Cutting a 12-site piece of the triangular lattice into fragments: lower bounds in the attractive Hubbard model

The sites, with one orbital each, lie on a triangular grid:

 1   2       3
       4   5   6
 7   8       9
  10  11  12

The 16 nearest-neighbour bonds are 1–2, 4–5–6, 7–8, 10–11–12, 2–4, 3–5, 3–6, 4–8, 5–9, 6–9, 7–10, 8–10, 8–11 and 9–12. The Hamiltonian is H = −Σ tᵢⱼhᵢⱼ + U Σ nᵢ↑nᵢ↓, where hᵢⱼ = Σσ (c†ᵢσ cⱼσ + h.c.) hops along a bond. The hopping tᵢⱼ is 1.5 on 3–6 and 7–10, and 1 on the other bonds, with U = −2.

We bound E₀, the lowest energy of this finite lattice model with 12 electrons, using interacting pieces of at most five sites.

Bounds are rounded outwards (lower ones down, upper ones up). Gaps and percentages come from the printed numbers.

From above, the best determinant found gives −24.511 and a Lanczos vector of spin 0 over 853,776 determinants gives E₀ ≤ −25.106, with a hopping energy of −17.3. For a lower bound, put xᵢ = nᵢ − 1 and qᵢ = xᵢ²/2. Since Σxᵢ = 0, the on-site terms equal −2Σqᵢ, and any multiple μΣxᵢ can be subtracted. If H is cut into pieces, E₀ is at least the sum of their lowest eigenvalues, each taken over all electron numbers N and spins S (Anderson's bound).

Start with the bonds. Each term is shared equally among those of the 16 pieces that contain it. Here μ = 0. Like pieces share a row.

piece | how many | N, S | energy ≥
−h₁₂ − 2q₁ − q₂ | 1 | 2, 0 | −2.887
−h₂₄ − q₂ − (2/3)q₄ | 3 | 2, 0 | −2.460
−h₃₅ − q₃ − (1/2)q₅ | 2 | 2, 0 | −2.410
−(3/2)h₃₆ − q₃ − (2/3)q₆ | 2 | 2, 0 | −3.446
−h₄₅ − (2/3)q₄ − (1/2)q₅ | 6 | 2, 0 | −2.313
−h₆₉ − (2/3)(q₆ + q₉) | 2 | 2, 0 | −2.361

So E₀ ≥ −2.887 − 3×2.460 − 2×2.410 − 2×3.446 − 6×2.313 − 2×2.361 = −40.579. The pieces' ground states disagree: ⟨q₂⟩ is 0.301 in {2, 4} but 0.338 in {1, 2} (the symmetry-averaged trial state has 0.334). Moving a little of a term to the piece where it contributes the higher energy raises the sum.

The next table tunes the shares, then adds a free-electron piece that spans the whole graph (its minimum is −Σ|one-electron levels|), and then lets overlapping pieces trade terms Sᵢ·Sⱼ, xᵢxⱼ and longer hops that cancel in the sum. Each entry has its own tuned μ. A piece that lies inside a larger one is dropped. A linking piece is a bond that those rings miss, with its neighbours if that makes at most six.

pieces | how many | sites in each | equal | tuned | free piece | trades | gap/hopping energy | seconds
bonds | 16 | 2 | −40.58 | −40.53 | −28.28 | −28.28 | 18% | 0.7
stars (a site and its neighbours) | 7 | 3–5 | −27.70 | −25.95 | −25.92 | −25.72 | 3.5% | 1.2
connected triples | 23 | 3 | −31.83 | −29.08 | −27.04 | −26.78 | 9.7% | 2.4
connected sets of four | 35 | 4 | −31.58 | −26.39 | −26.18 | −25.88 | 4.5% | 11
fused triangles (joined in pairs where they share a bond) with linking pieces | 5 | 4–5 | −27.57 | −26.27 | −25.99 | −25.79 | 4.0% | 1.7

For the stars, the three steps remove 67%, 1% and 8% of the equal shares' gap.

Here is a whole certificate on the fused triangles with linking pieces, with the shares from the column “trades” rounded. Here μ = 0.22. Copies are images under the symmetry (3↔7, 5↔8, 6↔10, 9↔11). A piece's slack is its mean in the symmetry-averaged trial state less its bound.

piece | copies | N, S | energy ≥ | slack
−(h₁₂ + h₂₄) + 0.04h₁₄ − 0.13(h₁₅ + h₁₈) − 0.54(h₄₅ + h₄₈) − 0.1h₅₈ − 2(q₁ + q₂ + q₄) − 0.07(q₅ + q₈) − 0.23x₁ − 0.22x₂ − 0.36x₄ − 0.1(x₅ + x₈) | 1 | 4, 0 | −5.739 | 0.083
−0.73h₃₅ − 1.32h₃₆ − 0.07h₃₉ − 0.68h₅₆ − 0.46h₅₉ − 0.65h₆₉ − 2q₃ − 1.86q₅ − 2.01q₆ + 0.12q₉ − 0.27x₃ − 0.43x₅ − 0.26x₆ − 0.04x₉ − 0.07x₅x₉ − 0.02x₆x₉ + 0.04S₅·S₆ − 0.54S₅·S₉ − 0.38S₆·S₉ | 2 | 2, 0 | −5.504 | 0.141
−0.05(h₅₆ + h₅,₁₂) − 0.24h₅₉ − 0.09h₅,₁₁ − 0.21h₆₉ − 0.07h₆,₁₁ − 0.06h₆,₁₂ − 0.01h₉,₁₁ − 0.62h₉,₁₂ − 0.35h₁₁,₁₂ − 0.07q₅ + 0.01q₆ − 2.14q₉ + 0.02q₁₁ − q₁₂ − 0.04x₅ − 0.03x₆ − 0.19x₉ + 0.02x₁₁ − 0.1x₁₂ + 0.07x₅x₉ + 0.02x₆x₉ + 0.04x₉x₁₂ − 0.04x₁₁x₁₂ − 0.04S₅·S₆ + 0.54S₅·S₉ + 0.38S₆·S₉ + 0.37S₉·S₁₂ − 0.37S₁₁·S₁₂ | 2 | 4, 0 | −2.711 | 0.081
−0.04h₁₄ + 0.13(h₁₅ + h₁₈) − 0.27(h₃₅ + h₅₆ + h₇₈ + h₈,₁₀) − 0.18(h₃₆ + h₇,₁₀) + 0.07(h₃₉ + h₆,₁₁ + h₇,₁₁ + h₉,₁₀) − 0.46(h₄₅ + h₄₈) + 0.1h₅₈ − 0.3(h₅₉ + h₈,₁₁) + 0.09(h₅,₁₁ + h₈₉) + 0.05(h₅,₁₂ + h₈,₁₂) − 0.14(h₆₉ + h₁₀,₁₁) + 0.06(h₆,₁₂ + h₁₀,₁₂) + 0.02h₉,₁₁ − 0.03(h₉,₁₂ + h₁₁,₁₂) + 0.01x₁ + 0.05(x₃ + x₇) + 0.14x₄ + 0.35(x₅ + x₈) + 0.07(x₆ + x₁₀) − 0.01(x₉ + x₁₁) − 0.02x₁₂ | 1 | free | −3.643 | 0.180

So E₀ ≥ −5.739 − 2×5.504 − 2×2.711 − 3.643 = −25.812. The slacks of all copies add up to 0.707, which is this certificate's gap up to rounding, and 40% of that lies in the piece on {3, 5, 6, 9} and its image. The best entry in the table of all the cuts gives −25.72 ≤ E₀ ≤ −25.106.